Random pinning in a harmonic chain: the zero-point energy

Atoms of mass 1 on the infinite chain have one displacement x each. A site has 2 neighbours. A bond costs ½K(x_i − x_j)², with K = 1, and each site has a tether x². Independently, with probability 1/2, each tether has its stiffness multiplied by 9.
Bound the quantum ground-state energy per atom, e, with ħ = 1.

Bounds and ranges, including those in percent, are rounded outwards (lower ends down, upper ends up). Gaps and other percentages come from the printed bounds.

Let ξ = 1 or 9 be the factor on a tether's stiffness, so that ξ_k = ⟨ξᵏ⟩ = 5, 41, 365, 3281. With D the force-constant matrix in mass-weighted coordinates, e = ½ tr √D per atom. This is 0.983342 to 0.983343 if every ξ = 1, and 2.234667 to 2.234668 if every ξ = 9. It is jointly concave in the ξ's and, as a trace norm, jointly convex in their square roots. By Jensen's inequality, the uniform crystal with ξ = 5 gives e ≤ 1.730, and that with ξ = 4 = ⟨√ξ⟩² gives e ≥ 1.577. Raising one ξ lowers D^(−1/2), and with it the slope of e in any other, so e is also concave in the probability. Two pure domains thus give e ≥ 1/2 × 0.983342 + 1/2 × 2.234667 ≥ 1.609.

At most μ₀ = 1 mode per atom can have ω > 0. The moments μ_k = tr Dᵏ per atom are sums over closed walks on the atoms. Staying has the weight (2 + 2ξ)/m, and stepping along a bond −K/m. Using one tether j times brings a factor ξ_j:
μ₁ = 2 + 2ξ₁ = 12
μ₂ = 6 + 8ξ₁ + 4ξ₂ = 210
μ₃ = 20 + 36ξ₁ + 24ξ₂ + 8ξ₃ = 4104
μ₄ = 70 + 160ξ₁ + 128ξ₂ + 16ξ₁² + 64ξ₃ + 16ξ₄ = 82374

Now 2e sums ω over the modes, and μ_k sums ω²ᵏ. By Hölder's inequality, e ≤ ½√(μ₀μ₁) ≤ 1.7321 and e ≥ ½√(μ₁³/μ₂) ≥ 1.4342. Polynomials that are nonnegative for ω ≥ 0 and have no odd power beyond ω, summed over the modes, do better:
(ω − 2)²(ω − 5)²(ω² + 14ω + 59) = ω⁶ − 68ω⁴ + 2211ω² − 6860ω + 5900 ≥ 0, so 13720e ≤ 5900μ₀ + 2211μ₁ − 68μ₂ + μ₃, or e ≤ 1.6222.
ω(ω − 3)²(ω − 5)²(79ω³ + 1264ω² + 7201ω + 15360) = 79ω⁸ − 5597ω⁶ + 145549ω⁴ − 2066175ω² + 3456000ω ≥ 0, so 6912000e ≥ 2066175μ₁ − 145549μ₂ + 5597μ₃ − 79μ₄, or e ≥ 1.5467.

Such polynomials with n double roots need the moments up to μ_2n, and the best roots are Gauss nodes. The moments are exact, from an expansion in the fluctuations of ξ with the listed number of terms.
n | μ_2n/μ_(2n−1) | terms | e ≥ | e ≤ | gap/upper bound | seconds from n − 1 to n
2 | 20.1 | 10 | 1.5978 | 1.6137 | 0.99% | 0.002
3 | 20.3 | 22 | 1.6073 | 1.6121 | 0.30% | 0.002
4 | 20.4 | 44 | 1.61095 | 1.61144 | 0.030% | 0.002
5 | 20.5 | 84 | 1.611250 | 1.611409 | 0.0099% | 0.002
6 | 20.6 | 155 | 1.611382 | 1.611397 | 0.00093% | 0.002
7 | 20.6 | 278 | 1.611391 | 1.611396 | 0.00031% | 0.005
In all, 1.611391 ≤ e ≤ 1.611396.

The random mixture lies 0.148% to 0.149% above two pure domains. At other probabilities, with n = 15:
probability | μ₁ | μ₂ | e ≥ | e ≤ | excess over domains
0.1 | 5.6 | 56.4 | 1.109352 | 1.109353 | 0.079% to 0.080%
0.25 | 8 | 114 | 1.297988 | 1.297989 | 0.139% to 0.141%
0.75 | 16 | 306 | 1.923607 | 1.923608 | 0.092% to 0.093%
0.9 | 18.4 | 363.6 | 2.110379 | 2.110380 | 0.039% to 0.041%